What an optimal P, Q and G certificate looks like

Example 1: the anion C₂H₅BNO⁻ (SMILES [CH2-]NB=CO), in 6-31G*

The anion C₂H₅BNO⁻ (SMILES [CH2-]NB=CO, with its heavy atoms numbered from the left). Its nuclei are fixed at these points, in Å:
C1 −0.174 −0.526 −2.405
N 0.354 0.275 −1.311
B −0.017 0.416 −0.017
C4 −0.286 0.501 1.359
O 0.12 −0.496 2.358
H6 −0.249 0.148 −3.3
H7 −1.219 −0.81 −2.145
H8 1.22 0.714 −1.614
H9 −0.846 1.27 1.884
H10 0.5 −1.212 1.844
We keep 28 electrons in 75 localized RHF/6-31G* orbitals, and freeze 10 core electrons. Filled in Hartree–Fock: 1 = sp(C1), 2 = σ(C1–N), 3 = σ(C1–H6), 4 = σ(C1–H7), 5 = σ(N–B), 6 = π(N–B), 7 = σ(N–H8), 8 = σ(B–C4), 9 = π(B–C4), 10 = σ(C4–O), 11 = σ(C4–H9), 12 = sp(O), 13 = p(O), 14 = σ(O–H10). Empty: 15 = σ*(C1–N), 16 = σ*(C1–H6), 17 = σ*(C1–H7), 18 = σ*(N–B), 19 = π*(N–B), 20 = σ*(N–H8), 21 = σ*(B–C4), 22 = π*(B–C4), 23 = σ*(C4–O), 24 = σ*(C4–H9), 25 = σ*(O–H10). Outer (empty, and beyond the valence shells): 26–34 = s, px, py, pz, dxy, dyz, dz², dxz, dx²−y² on C1; 35–43 = s, px, py, pz, dxy, dyz, dz², dxz, dx²−y² on N; 44–52 = s, px, py, pz, dxy, dyz, dz², dxz, dx²−y² on B; 53–61 = s, px, py, pz, dxy, dyz, dz², dxz, dx²−y² on C4; 62–70 = s, px, py, pz, dxy, dyz, dz², dxz, dx²−y² on O; 71 = s on H6; 72 = s on H7; 73 = s on H8; 74 = s on H9; 75 = s on H10.

H is the Hamiltonian in these orbitals, defined by its integrals rounded to doubles, and E₀ is its lowest singlet energy, in this finite basis and not the continuum. Energies are in millihartree, measured from the Hartree–Fock energy, rounded to −232.47420 hartree. Hartree–Fock means the solution that our iterations reach, which need not be the lowest. Bounds are proved, rounding errors included, and other numbers are only computed. The bounds are rounded outwards, and the windows between them come from the printed numbers. A solve can stop short of its optimum, usually by under 0.1 millihartree, so two solves of the same program can differ slightly.

A lower bound L comes from a semidefinite program that writes H − L as a sum of squares, plus terms that vanish at this electron number and spin. The P, Q and G conditions supply the squares O†O in which O is a sum of terms a_p a_q (P), of terms a†_p a†_q (Q), or of terms a†_p a_q and a constant (G).

An upper bound comes from a trial state, for which we try two or more choices of orbitals and starting point, suggested by a rough solve of a larger program that also has squares of cubic operators, and keep the most promising. Apart from the bound, we compute the state's second-order perturbation correction, from a random sample of its terms if there are too many to sum.

A selected-CI trial state of about 500,000 determinants in localized orbitals gives E₀ ≤ −653.9, and second-order perturbation theory would lower its energy by 59.7. P, Q and G give E₀ ≥ −1001.3, so the window between the bounds is 347.4 wide.

Each condition splits into blocks by the spin of O. Singlet P has the terms b(p,q) = (a_p↑ a_q↓ + a_q↑ a_p↓)/√2 and b(p,p) = a_p↑ a_p↓, and singlet Q has their adjoints. Singlet G has e(p,q) = (a†_p↑ a_q↑ + a†_p↓ a_q↓)/√2. For a triplet block we show one spin component, which carries the weight of all three. Every term of G has its Hartree–Fock mean subtracted. A block's weight is the sum of its squared coefficients, its rank counts its orthogonal squares that weigh over 1 millihartree, and its slack is the mean of its squares in the trial state. The slacks add up to the window, apart from rounding. A spin multiplet of squares counts once in the rank, and in full in the weight.
block | rank | weight | slack
singlet P | 1762 | 95000 | 51.53
triplet P | 1488 | 190000 | 29.40
singlet Q | 41 | 3300 | 15.47
triplet Q | 5 | 230 | 1.07
singlet G | 747 | 130000 | 200.75
triplet G | 445 | 62000 | 49.08

Let Z be a block's Gram matrix, so that its squares sum to Σ Z_AB A†B over its terms A and B. A term's weight is Z_AA. Completing the square on A splits off Z_AA O†O, with O = Σ_B (Z_AB/Z_AA) B. The bound is tight only if O nearly annihilates the ground state. If Hartree–Fock dominates that state, O is built mostly of terms that annihilate Hartree–Fock, and uses the other terms X to cancel what correlation leaves. If X is nearly orthogonal to the rest of those, its best coefficient is about −Σ_B c_B ⟨X†B⟩/⟨X†X⟩, where the c_B are the coefficients of the terms that annihilate Hartree–Fock. Below, means are in the trial state, in thousandths.

Singlet P. Here are some of its heaviest terms.
term | orbitals | weight
b(67,67) | outer dyz(O) | 370
b(32,32) | outer dz²(C1) | 350
b(68,68) | outer dz²(O) | 350
b(33,33) | outer dxz(C1) | 340
b(66,66) | outer dxy(O) | 340
b(70,70) | outer dx²−y²(O) | 340
b(42,42) | outer dxz(N) | 340
b(59,59) | outer dz²(C4) | 330

Complete the square on b(67,67). The largest term of O that doesn't annihilate Hartree–Fock is X = b(12,12), for sp(O), with ⟨X†X⟩ = 985. The largest that do are these.
term B | orbitals | coefficient | ⟨B†B⟩ | ⟨X†B⟩
b(67,67) | outer dyz(O) | 1.00 | 0.39 | −12
b(68,68) | outer dz²(O) | 0.68 | 0.54 | −16
b(70,68) | outer dx²−y²(O) and outer dz²(O) | 0.40 | 0.21 | 0
b(66,66) | outer dxy(O) | 0.35 | 0.55 | −6
b(69,69) | outer dxz(O) | 0.34 | 0.57 | −13
b(70,70) | outer dx²−y²(O) | 0.33 | 0.57 | −6
These suggest −(−1.00·12 − 0.68·16 − 0.35·6 − 0.34·13 − 0.33·6)/985 = 0.032 for the coefficient of X, and the certificate has 0.087.
With only the terms that annihilate Hartree–Fock, ⟨O†O⟩ would be 5.4. With all its terms it is 5.5.

Complete the square on b(70,70). The largest term of O that doesn't annihilate Hartree–Fock is X = b(13,13), for p(O), with ⟨X†X⟩ = 981. The largest that do are these.
term B | orbitals | coefficient | ⟨B†B⟩ | ⟨X†B⟩
b(70,70) | outer dx²−y²(O) | 1.00 | 0.57 | −18
b(66,66) | outer dxy(O) | 0.84 | 0.55 | −18
b(69,69) | outer dxz(O) | 0.37 | 0.57 | −15
b(67,67) | outer dyz(O) | 0.36 | 0.39 | −5
b(68,68) | outer dz²(O) | 0.18 | 0.54 | −7
b(64,64) | outer py(O) | 0.14 | 0.33 | −10
b(63,63) | outer px(O) | 0.11 | 1.7 | −37
b(66,25) | outer dxy(O) and σ*(O–H10) | 0.11 | 0.23 | −6
These suggest −(−1.00·18 − 0.84·18 − 0.37·15 − 0.36·5 − 0.18·7 − 0.14·10 − 0.11·37 − 0.11·6)/981 = 0.049 for the coefficient of X, and the certificate has 0.072.
With only the terms that annihilate Hartree–Fock, ⟨O†O⟩ would be 5.9. With all its terms it is 6.5.

Triplet P. Here are some of its heaviest terms.
term | orbitals | weight
a50↑ a8↑ | outer dz²(B) and σ(B–C4) | 1100
a50↑ a5↑ | outer dz²(B) and σ(N–B) | 1100
a70↑ a13↑ | outer dx²−y²(O) and p(O) | 1100
a66↑ a13↑ | outer dxy(O) and p(O) | 1100
a72↑ a4↑ | outer s(H7) and σ(C1–H7) | 1100
a71↑ a3↑ | outer s(H6) and σ(C1–H6) | 1000
a30↑ a1↑ | outer dxy(C1) and sp(C1) | 1000
a69↑ a13↑ | outer dxz(O) and p(O) | 1000

Complete the square on a50↑ a8↑. Its largest terms are these.
term B | orbitals | coefficient | ⟨B†B⟩
a50↑ a8↑ | outer dz²(B) and σ(B–C4) | 1.00 | 0.33
a21↑ a8↑ | σ*(B–C4) and σ(B–C4) | 0.39 | 1.7
a47↑ a8↑ | outer pz(B) and σ(B–C4) | −0.19 | 0.52
a50↑ a5↑ | outer dz²(B) and σ(N–B) | −0.19 | 0.37
a50↑ a11↑ | outer dz²(B) and σ(C4–H9) | −0.18 | 0.57
a59↑ a8↑ | outer dz²(C4) and σ(B–C4) | −0.17 | 0.60
a51↑ a8↑ | outer dxz(B) and σ(B–C4) | −0.14 | 0.60
a18↑ a8↑ | σ*(N–B) and σ(B–C4) | 0.12 | 8.2
With only the terms that annihilate Hartree–Fock, ⟨O†O⟩ would be 0.18. With all its terms it is 0.19.

Complete the square on a30↑ a1↑. Its largest terms are these.
term B | orbitals | coefficient | ⟨B†B⟩
a30↑ a1↑ | outer dxy(C1) and sp(C1) | 1.00 | 0.60
a34↑ a4↑ | outer dx²−y²(C1) and σ(C1–H7) | −0.37 | 0.95
a32↑ a1↑ | outer dz²(C1) and sp(C1) | 0.22 | 0.77
a26↑ a1↑ | outer s(C1) and sp(C1) | 0.22 | 0.40
a34↑ a2↑ | outer dx²−y²(C1) and σ(C1–N) | 0.20 | 1.2
a34↑ a3↑ | outer dx²−y²(C1) and σ(C1–H6) | 0.16 | 1.1
With only the terms that annihilate Hartree–Fock, ⟨O†O⟩ would be 0.26. With all its terms it is 0.28.

Singlet Q. Here are some of its heaviest terms.
term | orbitals | weight
b(14,14)† | σ(O–H10) | 270
b(12,12)† | sp(O) | 250
b(7,7)† | σ(N–H8) | 230
b(11,11)† | σ(C4–H9) | 200
b(10,10)† | σ(C4–O) | 200
b(3,3)† | σ(C1–H6) | 180
b(4,4)† | σ(C1–H7) | 180
b(2,2)† | σ(C1–N) | 170

Complete the square on b(14,14)†. The largest term of O that doesn't annihilate Hartree–Fock is X = b(25,25)†, for σ*(O–H10), with ⟨X†X⟩ = 985. The largest that do are these.
term B | orbitals | coefficient | ⟨B†B⟩ | ⟨X†B⟩
b(14,14)† | σ(O–H10) | 1.00 | 7.3 | −73
b(13,13)† | p(O) | 0.22 | 4.4 | −11
b(12,12)† | sp(O) | 0.19 | 4.0 | −16
b(10,10)† | σ(C4–O) | 0.13 | 8.0 | −7
b(25,12)† | σ*(O–H10) and sp(O) | 0.06 | 8.8 | −1
b(14,10)† | σ(O–H10) and σ(C4–O) | 0.06 | 1.9 | 10
b(25,14)† | σ*(O–H10) and σ(O–H10) | 0.05 | 8.9 | 1
These suggest −(−1.00·73 − 0.22·11 − 0.19·16 − 0.13·7 − 0.06·1 + 0.06·10 + 0.05·1)/985 = 0.080 for the coefficient of X, and the certificate has 0.106.
With only the terms that annihilate Hartree–Fock, ⟨O†O⟩ would be 9.7. With all its terms it is 3.8.

Triplet Q. Here are some of its heaviest terms.
term | orbitals | weight
a†23↑ a†10↑ | σ*(C4–O) and σ(C4–O) | 100
a†25↑ a†14↑ | σ*(O–H10) and σ(O–H10) | 33
a†19↑ a†6↑ | π*(N–B) and π(N–B) | 17
a†15↑ a†2↑ | σ*(C1–N) and σ(C1–N) | 16
a†20↑ a†7↑ | σ*(N–H8) and σ(N–H8) | 12

Complete the square on a†23↑ a†10↑. The largest term of O that doesn't annihilate Hartree–Fock is X = a†23↑ a†19↑, for σ*(C4–O) and π*(N–B), with ⟨X†X⟩ = 965. The largest that do are these.
term B | orbitals | coefficient | ⟨B†B⟩ | ⟨X†B⟩
a†23↑ a†10↑ | σ*(C4–O) and σ(C4–O) | 1.00 | 5.8 | 1
a†25↑ a†14↑ | σ*(O–H10) and σ(O–H10) | −0.57 | 3.9 | 0
a†22↑ a†13↑ | π*(B–C4) and p(O) | −0.19 | 10.7 | 0
a†19↑ a†10↑ | π*(N–B) and σ(C4–O) | −0.14 | 16.2 | 4
a†24↑ a†11↑ | σ*(C4–H9) and σ(C4–H9) | 0.14 | 5.0 | 0
a†22↑ a†9↑ | π*(B–C4) and π(B–C4) | −0.13 | 8.8 | 0
These suggest −(1.00·1 − 0.14·4)/965 = 0.000 for the coefficient of X, and the certificate has −0.016.
With only the terms that annihilate Hartree–Fock, ⟨O†O⟩ would be 6.8. With all its terms it is 7.2.

Singlet G. Here are some of its heaviest terms.
term | orbitals | weight
e(13,70) | outer dx²−y²(O) → p(O) | 680
e(13,66) | outer dxy(O) → p(O) | 680
e(8,50) | outer dz²(B) → σ(B–C4) | 650
e(13,69) | outer dxz(O) → p(O) | 640
e(8,21) | σ*(B–C4) → σ(B–C4) | 640
e(5,18) | σ*(N–B) → σ(N–B) | 620
e(13,63) | outer px(O) → p(O) | 620
e(8,59) | outer dz²(C4) → σ(B–C4) | 590

Complete the square on e(13,70). The largest term of O that doesn't annihilate Hartree–Fock is X = e(70,13), for p(O) → outer dx²−y²(O), with ⟨X†X⟩ = 988. The largest that do are these.
term B | orbitals | coefficient | ⟨B†B⟩ | ⟨X†B⟩
e(13,70) | outer dx²−y²(O) → p(O) | 1.00 | 1.8 | −18
e(14,66) | outer dxy(O) → σ(O–H10) | −0.58 | 0.76 | 16
e(10,66) | outer dxy(O) → σ(C4–O) | 0.51 | 0.66 | −14
e(12,69) | outer dxz(O) → sp(O) | 0.46 | 0.87 | −12
e(10,69) | outer dxz(O) → σ(C4–O) | −0.30 | 0.56 | 8
e(14,69) | outer dxz(O) → σ(O–H10) | −0.22 | 0.40 | 6
These suggest −(−1.00·18 − 0.58·16 − 0.51·14 − 0.46·12 − 0.30·8 − 0.22·6)/988 = 0.044 for the coefficient of X, and the certificate has 0.074.
With only the terms that annihilate Hartree–Fock, ⟨O†O⟩ would be 12.7. With all its terms it is 4.9.

Complete the square on e(13,63). The largest term of O that doesn't annihilate Hartree–Fock is X = e(63,13), for p(O) → outer px(O), with ⟨X†X⟩ = 990. The largest that do are these.
term B | orbitals | coefficient | ⟨B†B⟩ | ⟨X†B⟩
e(13,63) | outer px(O) → p(O) | 1.00 | 7.8 | −37
e(12,62) | outer s(O) → sp(O) | 0.52 | 2.6 | −24
e(14,25) | σ*(O–H10) → σ(O–H10) | −0.37 | 11.4 | 38
e(13,13) | p(O) | −0.35 | 16.3 | −2
e(13,64) | outer py(O) → p(O) | 0.34 | 1.7 | −15
These suggest −(−1.00·37 − 0.52·24 − 0.37·38 + 0.35·2 − 0.34·15)/990 = 0.069 for the coefficient of X, and the certificate has 0.136.
With only the terms that annihilate Hartree–Fock, ⟨O†O⟩ would be 62.8. With all its terms it is 10.2.

Triplet G. Here are some of its heaviest terms.
term | orbitals | weight
a†14↓ a75↑ | outer s(H10) → σ(O–H10) | 690
a†7↓ a73↑ | outer s(H8) → σ(N–H8) | 680
a†4↓ a72↑ | outer s(H7) → σ(C1–H7) | 650
a†3↓ a71↑ | outer s(H6) → σ(C1–H6) | 620
a†11↓ a74↑ | outer s(H9) → σ(C4–H9) | 610
a†5↓ a50↑ | outer dz²(B) → σ(N–B) | 460
a†8↓ a50↑ | outer dz²(B) → σ(B–C4) | 450
a†13↓ a70↑ | outer dx²−y²(O) → p(O) | 430

Complete the square on a†14↓ a75↑. The largest term of O that doesn't annihilate Hartree–Fock is X = a†25↓ a14↑, for σ(O–H10) → σ*(O–H10), with ⟨X†X⟩ = 983. The largest that do are these.
term B | orbitals | coefficient | ⟨B†B⟩ | ⟨X†B⟩
a†14↓ a75↑ | outer s(H10) → σ(O–H10) | 1.00 | 0.41 | 9
a†14↓ a25↑ | σ*(O–H10) → σ(O–H10) | 0.37 | 6.5 | 73
a†14↓ a67↑ | outer dyz(O) → σ(O–H10) | 0.28 | 0.23 | 3
a†14↓ a66↑ | outer dxy(O) → σ(O–H10) | −0.20 | 0.22 | −2
a†14↓ a65↑ | outer pz(O) → σ(O–H10) | −0.19 | 0.56 | 6
a†14↓ a64↑ | outer py(O) → σ(O–H10) | −0.17 | 0.38 | 7
a†25↓ a75↑ | outer s(H10) → σ*(O–H10) | 0.17 | 0.52 | 1
These suggest −(1.00·9 + 0.37·73 + 0.28·3 + 0.20·2 − 0.19·6 − 0.17·7 + 0.17·1)/983 = −0.036 for the coefficient of X, and the certificate has −0.046.
With only the terms that annihilate Hartree–Fock, ⟨O†O⟩ would be 1.8. With all its terms it is 0.45.

Complete the square on a†13↓ a70↑. The largest term of O that doesn't annihilate Hartree–Fock is X = a†70↓ a13↑, for p(O) → outer dx²−y²(O), with ⟨X†X⟩ = 987. The largest that do are these.
term B | orbitals | coefficient | ⟨B†B⟩ | ⟨X†B⟩
a†13↓ a70↑ | outer dx²−y²(O) → p(O) | 1.00 | 0.57 | 18
a†14↓ a66↑ | outer dxy(O) → σ(O–H10) | −0.59 | 0.22 | 5
a†12↓ a69↑ | outer dxz(O) → sp(O) | 0.55 | 0.37 | 1
a†10↓ a66↑ | outer dxy(O) → σ(C4–O) | 0.52 | 0.22 | −5
a†10↓ a69↑ | outer dxz(O) → σ(C4–O) | −0.35 | 0.24 | −2
a†13↓ a68↑ | outer dz²(O) → p(O) | −0.29 | 0.34 | −5
a†14↓ a69↑ | outer dxz(O) → σ(O–H10) | −0.27 | 0.23 | −1
These suggest −(1.00·18 − 0.59·5 + 0.55·1 − 0.52·5 + 0.35·2 + 0.29·5 + 0.27·1)/987 = −0.016 for the coefficient of X, and the certificate has −0.029.
With only the terms that annihilate Hartree–Fock, ⟨O†O⟩ would be 1.4. With all its terms it is 1.6.

Example 2: alanine with its O5–C4–O6–H13 dihedral at 60°, in STO-3G

The definitions and methods carry over from above, with every symbol now referring to this example.

Alanine (C₃H₇NO₂, SMILES CC(N)C(=O)O, with its heavy atoms numbered from the left), turned about its C4–O6 bond so that the dihedral O5–C4–O6–H13 is 60° (from 1°). Its nuclei are fixed at these points, in Å:
C1 −1.217 −1.118 −0.679
C2 0.083 −0.309 −0.723
N −0.029 0.749 −1.706
C4 0.376 0.22 0.678
O5 0.295 1.375 1.001
O6 0.736 −0.749 1.527
H7 −2.038 −0.489 −0.34
H8 −1.112 −1.963 −0.004
H9 −1.443 −1.476 −1.678
H10 0.908 −0.969 −1.014
H11 −0.762 1.395 −1.427
H12 0.833 1.282 −1.751
H13 0.115 −0.796 2.272
We keep 36 electrons in 31 localized RHF/STO-3G orbitals, and freeze 12 core electrons. Filled in Hartree–Fock: 1 = σ(C1–C2), 2 = σ(C1–H7), 3 = σ(C1–H8), 4 = σ(C1–H9), 5 = σ(C2–N), 6 = σ(C2–C4), 7 = σ(C2–H10), 8 = sp(N), 9 = σ(N–H11), 10 = σ(N–H12), 11 = σ(C4–O5), 12 = π(C4–O5), 13 = σ(C4–O6), 14 = sp(O5), 15 = p(O5), 16 = sp(O6), 17 = p(O6), 18 = σ(O6–H13). Empty: 19 = σ*(C1–C2), 20 = σ*(C1–H7), 21 = σ*(C1–H8), 22 = σ*(C1–H9), 23 = σ*(C2–N), 24 = σ*(C2–C4), 25 = σ*(C2–H10), 26 = σ*(N–H11), 27 = σ*(N–H12), 28 = σ*(C4–O5), 29 = π*(C4–O5), 30 = σ*(C4–O6), 31 = σ*(O6–H13).

Energies are in millihartree, measured from the Hartree–Fock energy, rounded to −317.68016 hartree.

A selected-CI trial state of about 1 million determinants in localized orbitals gives E₀ ≤ −363.1, and second-order perturbation theory would lower its energy by 3.5. P, Q and G give E₀ ≥ −492.3, so the window between the bounds is 129.2 wide.

block | rank | weight | slack
singlet P | 42 | 1800 | 4.70
triplet P | 11 | 1300 | 2.51
singlet Q | 113 | 9100 | 12.89
triplet Q | 61 | 9800 | 9.72
singlet G | 192 | 35000 | 76.96
triplet G | 112 | 12000 | 22.30

Singlet P. Here are some of its heaviest terms.
term | orbitals | weight
b(27,27) | σ*(N–H12) | 150
b(26,26) | σ*(N–H11) | 150
b(28,28) | σ*(C4–O5) | 110
b(30,30) | σ*(C4–O6) | 110
b(31,31) | σ*(O6–H13) | 100
b(23,23) | σ*(C2–N) | 93
b(24,24) | σ*(C2–C4) | 83
b(20,20) | σ*(C1–H7) | 73

Complete the square on b(27,27). The largest term of O that doesn't annihilate Hartree–Fock is X = b(10,10), for σ(N–H12), with ⟨X†X⟩ = 987. The largest that do are these.
term B | orbitals | coefficient | ⟨B†B⟩ | ⟨X†B⟩
b(27,27) | σ*(N–H12) | 1.00 | 9.1 | −87
b(26,26) | σ*(N–H11) | 0.35 | 9.1 | −8
b(23,23) | σ*(C2–N) | 0.29 | 7.8 | −8
b(23,5) | σ*(C2–N) and σ(C2–N) | −0.04 | 7.7 | 0
b(27,9) | σ*(N–H12) and σ(N–H11) | 0.03 | 10.4 | 0
These suggest −(−1.00·87 − 0.35·8 − 0.29·8)/987 = 0.093 for the coefficient of X, and the certificate has 0.110.
With only the terms that annihilate Hartree–Fock, ⟨O†O⟩ would be 13.7. With all its terms it is 1.8.

Complete the square on b(28,28). The largest term of O that doesn't annihilate Hartree–Fock is X = b(12,12), for π(C4–O5), with ⟨X†X⟩ = 946. The largest that do are these.
term B | orbitals | coefficient | ⟨B†B⟩ | ⟨X†B⟩
b(28,28) | σ*(C4–O5) | 1.00 | 3.8 | −15
b(30,30) | σ*(C4–O6) | 0.46 | 6.9 | −5
b(29,29) | π*(C4–O5) | 0.42 | 34.7 | −168
b(24,24) | σ*(C2–C4) | 0.40 | 6.8 | −5
b(30,24) | σ*(C4–O6) and σ*(C2–C4) | 0.25 | 1.3 | 2
b(24,6) | σ*(C2–C4) and σ(C2–C4) | −0.13 | 9.1 | 0
These suggest −(−1.00·15 − 0.46·5 − 0.42·168 − 0.40·5 + 0.25·2)/946 = 0.094 for the coefficient of X, and the certificate has 0.107.
With only the terms that annihilate Hartree–Fock, ⟨O†O⟩ would be 19.9. With all its terms it is 5.3.

Triplet P. Here are some of its heaviest terms.
term | orbitals | weight
a25↑ a7↑ | σ*(C2–H10) and σ(C2–H10) | 220
a22↑ a4↑ | σ*(C1–H9) and σ(C1–H9) | 190
a21↑ a3↑ | σ*(C1–H8) and σ(C1–H8) | 180
a20↑ a2↑ | σ*(C1–H7) and σ(C1–H7) | 170
a19↑ a1↑ | σ*(C1–C2) and σ(C1–C2) | 160
a24↑ a6↑ | σ*(C2–C4) and σ(C2–C4) | 120
a23↑ a5↑ | σ*(C2–N) and σ(C2–N) | 49
a29↑ a28↑ | π*(C4–O5) and σ*(C4–O5) | 20

Complete the square on a25↑ a7↑. The largest term of O that doesn't annihilate Hartree–Fock is X = a8↑ a7↑, for sp(N) and σ(C2–H10), with ⟨X†X⟩ = 985. The largest that do are these.
term B | orbitals | coefficient | ⟨B†B⟩ | ⟨X†B⟩
a25↑ a7↑ | σ*(C2–H10) and σ(C2–H10) | 1.00 | 1.6 | 2
a19↑ a1↑ | σ*(C1–C2) and σ(C1–C2) | −0.24 | 2.7 | 0
a24↑ a6↑ | σ*(C2–C4) and σ(C2–C4) | 0.23 | 5.6 | 0
a23↑ a5↑ | σ*(C2–N) and σ(C2–N) | 0.17 | 3.1 | 0
a25↑ a6↑ | σ*(C2–H10) and σ(C2–C4) | −0.10 | 10.9 | 0
a29↑ a7↑ | π*(C4–O5) and σ(C2–H10) | −0.10 | 48.3 | 1
a22↑ a4↑ | σ*(C1–H9) and σ(C1–H9) | 0.09 | 1.2 | 0
a25↑ a5↑ | σ*(C2–H10) and σ(C2–N) | −0.09 | 11.0 | 0
These suggest −(1.00·2 − 0.10·1)/985 = −0.002 for the coefficient of X, and the certificate has −0.007.
With only the terms that annihilate Hartree–Fock, ⟨O†O⟩ would be 1.9. With all its terms it is 2.0.

Complete the square on a20↑ a2↑. The largest term of O that doesn't annihilate Hartree–Fock is X = a7↑ a2↑, for σ(C2–H10) and σ(C1–H7), with ⟨X†X⟩ = 978. The largest that do are these.
term B | orbitals | coefficient | ⟨B†B⟩
a20↑ a2↑ | σ*(C1–H7) and σ(C1–H7) | 1.00 | 1.1
a19↑ a1↑ | σ*(C1–C2) and σ(C1–C2) | 0.28 | 2.7
a22↑ a4↑ | σ*(C1–H9) and σ(C1–H9) | 0.20 | 1.2
a21↑ a3↑ | σ*(C1–H8) and σ(C1–H8) | 0.14 | 1.1
a20↑ a1↑ | σ*(C1–H7) and σ(C1–C2) | −0.11 | 10.2
a19↑ a6↑ | σ*(C1–C2) and σ(C2–C4) | −0.08 | 12.0
None of these overlaps much with X, whose coefficient is 0.005.
With only the terms that annihilate Hartree–Fock, ⟨O†O⟩ would be 1.5. With all its terms it is 1.5.

Singlet Q. Here are some of its heaviest terms.
term | orbitals | weight
b(14,14)† | sp(O5) | 660
b(16,16)† | sp(O6) | 550
b(15,14)† | p(O5) and sp(O5) | 370
b(17,16)† | p(O6) and sp(O6) | 360
b(8,8)† | sp(N) | 360
b(17,17)† | p(O6) | 290
b(15,15)† | p(O5) | 240
b(14,12)† | sp(O5) and π(C4–O5) | 240

Complete the square on b(14,14)†. The largest term of O that doesn't annihilate Hartree–Fock is X = b(29,29)†, for π*(C4–O5), with ⟨X†X⟩ = 936. The largest that do are these.
term B | orbitals | coefficient | ⟨B†B⟩ | ⟨X†B⟩
b(14,14)† | sp(O5) | 1.00 | 1.2 | −27
b(15,15)† | p(O5) | 0.20 | 0.93 | −11
b(14,11)† | sp(O5) and σ(C4–O5) | 0.14 | 0.39 | 3
b(12,12)† | π(C4–O5) | 0.14 | 32.4 | −168
b(29,12)† | π*(C4–O5) and π(C4–O5) | −0.14 | 17.0 | −24
b(28,14)† | σ*(C4–O5) and sp(O5) | 0.10 | 3.2 | 0
These suggest −(−1.00·27 − 0.20·11 + 0.14·3 − 0.14·168 + 0.14·24)/936 = 0.052 for the coefficient of X, and the certificate has 0.070.
With only the terms that annihilate Hartree–Fock, ⟨O†O⟩ would be 3.6. With all its terms it is 0.61.

Triplet Q. Here are some of its heaviest terms.
term | orbitals | weight
a†28↑ a†11↑ | σ*(C4–O5) and σ(C4–O5) | 710
a†31↑ a†18↑ | σ*(O6–H13) and σ(O6–H13) | 650
a†30↑ a†13↑ | σ*(C4–O6) and σ(C4–O6) | 550
a†26↑ a†9↑ | σ*(N–H11) and σ(N–H11) | 480
a†27↑ a†10↑ | σ*(N–H12) and σ(N–H12) | 480
a†17↑ a†16↑ | p(O6) and sp(O6) | 390
a†29↑ a†14↑ | π*(C4–O5) and sp(O5) | 380
a†29↑ a†12↑ | π*(C4–O5) and π(C4–O5) | 370

Complete the square on a†28↑ a†11↑. Its largest terms are these.
term B | orbitals | coefficient | ⟨B†B⟩
a†28↑ a†11↑ | σ*(C4–O5) and σ(C4–O5) | 1.00 | 1.2
a†29↑ a†12↑ | π*(C4–O5) and π(C4–O5) | 0.44 | 2.6
a†28↑ a†14↑ | σ*(C4–O5) and sp(O5) | 0.35 | 1.2
a†30↑ a†15↑ | σ*(C4–O6) and p(O5) | 0.17 | 3.0
a†30↑ a†13↑ | σ*(C4–O6) and σ(C4–O6) | 0.16 | 1.4
a†24↑ a†15↑ | σ*(C2–C4) and p(O5) | 0.15 | 4.6
a†24↑ a†6↑ | σ*(C2–C4) and σ(C2–C4) | −0.13 | 3.1
a†30↑ a†11↑ | σ*(C4–O6) and σ(C4–O5) | 0.06 | 8.2
With only the terms that annihilate Hartree–Fock, ⟨O†O⟩ would be 0.72. With all its terms it is 0.73.

Singlet G. Here are some of its heaviest terms.
term | orbitals | weight
e(18,31) | σ*(O6–H13) → σ(O6–H13) | 900
e(11,28) | σ*(C4–O5) → σ(C4–O5) | 880
e(9,26) | σ*(N–H11) → σ(N–H11) | 800
e(10,27) | σ*(N–H12) → σ(N–H12) | 800
e(13,30) | σ*(C4–O6) → σ(C4–O6) | 780
e(2,20) | σ*(C1–H7) → σ(C1–H7) | 730
e(3,21) | σ*(C1–H8) → σ(C1–H8) | 730
e(4,22) | σ*(C1–H9) → σ(C1–H9) | 720

Complete the square on e(18,31). The largest term of O that doesn't annihilate Hartree–Fock is X = e(31,18), for σ(O6–H13) → σ*(O6–H13), with ⟨X†X⟩ = 987. The largest that do are these.
term B | orbitals | coefficient | ⟨B†B⟩ | ⟨X†B⟩
e(18,31) | σ*(O6–H13) → σ(O6–H13) | 1.00 | 12.4 | −91
e(17,17) | p(O6) | 0.24 | 5.4 | −1
e(16,16) | sp(O6) | 0.22 | 5.5 | −1
e(13,30) | σ*(C4–O6) → σ(C4–O6) | −0.21 | 11.4 | 37
e(13,13) | σ(C4–O6) | 0.18 | 15.2 | 0
e(30,30) | σ*(C4–O6) | 0.17 | 22.7 | 0
These suggest −(−1.00·91 − 0.24·1 − 0.22·1 − 0.21·37)/987 = 0.101 for the coefficient of X, and the certificate has 0.114.
With only the terms that annihilate Hartree–Fock, ⟨O†O⟩ would be 18.3. With all its terms it is 1.1.

Complete the square on e(3,21). The largest term of O that doesn't annihilate Hartree–Fock is X = e(21,3), for σ(C1–H8) → σ*(C1–H8), with ⟨X†X⟩ = 989. The largest that do are these.
term B | orbitals | coefficient | ⟨B†B⟩ | ⟨X†B⟩
e(3,21) | σ*(C1–H8) → σ(C1–H8) | 1.00 | 10.4 | −89
e(20,20) | σ*(C1–H7) | 0.17 | 19.4 | 0
e(22,22) | σ*(C1–H9) | 0.17 | 19.2 | 0
e(4,22) | σ*(C1–H9) → σ(C1–H9) | 0.16 | 10.3 | −23
e(19,19) | σ*(C1–C2) | 0.16 | 20.0 | 0
e(2,20) | σ*(C1–H7) → σ(C1–H7) | 0.16 | 10.5 | −23
These suggest −(−1.00·89 − 0.16·23 − 0.16·23)/989 = 0.097 for the coefficient of X, and the certificate has 0.125.
With only the terms that annihilate Hartree–Fock, ⟨O†O⟩ would be 17.6. With all its terms it is 1.3.

Triplet G. Here are some of its heaviest terms.
term | orbitals | weight
a†11↓ a28↑ | σ*(C4–O5) → σ(C4–O5) | 490
a†18↓ a31↑ | σ*(O6–H13) → σ(O6–H13) | 470
a†3↓ a21↑ | σ*(C1–H8) → σ(C1–H8) | 360
a†4↓ a22↑ | σ*(C1–H9) → σ(C1–H9) | 350
a†9↓ a26↑ | σ*(N–H11) → σ(N–H11) | 340
a†10↓ a27↑ | σ*(N–H12) → σ(N–H12) | 340
a†13↓ a30↑ | σ*(C4–O6) → σ(C4–O6) | 320
a†7↓ a25↑ | σ*(C2–H10) → σ(C2–H10) | 320

Complete the square on a†11↓ a28↑. The largest term of O that doesn't annihilate Hartree–Fock is X = a†28↓ a11↑, for σ(C4–O5) → σ*(C4–O5), with ⟨X†X⟩ = 983. The largest that do are these.
term B | orbitals | coefficient | ⟨B†B⟩ | ⟨X†B⟩
a†11↓ a28↑ | σ*(C4–O5) → σ(C4–O5) | 1.00 | 3.3 | 48
a†14↓ a28↑ | σ*(C4–O5) → sp(O5) | 0.28 | 0.52 | −12
a†15↓ a30↑ | σ*(C4–O6) → p(O5) | 0.17 | 0.62 | 4
a†14↓ a11↑ | σ(C4–O5) → sp(O5) | 0.15 | 2.5 | 0
a†15↓ a24↑ | σ*(C2–C4) → p(O5) | 0.15 | 0.46 | 3
a†13↓ a30↑ | σ*(C4–O6) → σ(C4–O6) | 0.14 | 5.8 | 4
These suggest −(1.00·48 − 0.28·12 + 0.17·4 + 0.15·3 + 0.14·4)/983 = −0.047 for the coefficient of X, and the certificate has −0.072.
With only the terms that annihilate Hartree–Fock, ⟨O†O⟩ would be 5.6. With all its terms it is 1.6.

Complete the square on a†18↓ a31↑. The largest term of O that doesn't annihilate Hartree–Fock is X = a†31↓ a18↑, for σ(O6–H13) → σ*(O6–H13), with ⟨X†X⟩ = 984. The largest that do are these.
term B | orbitals | coefficient | ⟨B†B⟩ | ⟨X†B⟩
a†18↓ a31↑ | σ*(O6–H13) → σ(O6–H13) | 1.00 | 9.3 | 91
a†31↓ a31↑ | σ*(O6–H13) | 0.39 | 2.8 | −6
a†13↓ a30↑ | σ*(C4–O6) → σ(C4–O6) | −0.28 | 5.8 | −10
a†18↓ a18↑ | σ(O6–H13) | 0.26 | 3.2 | 6
a†16↓ a31↑ | σ*(O6–H13) → sp(O6) | 0.23 | 1.2 | −19
a†16↓ a13↑ | σ(C4–O6) → sp(O6) | 0.16 | 3.4 | 0
These suggest −(1.00·91 − 0.39·6 + 0.28·10 + 0.26·6 − 0.23·19)/984 = −0.090 for the coefficient of X, and the certificate has −0.099.
With only the terms that annihilate Hartree–Fock, ⟨O†O⟩ would be 9.9. With all its terms it is 1.2.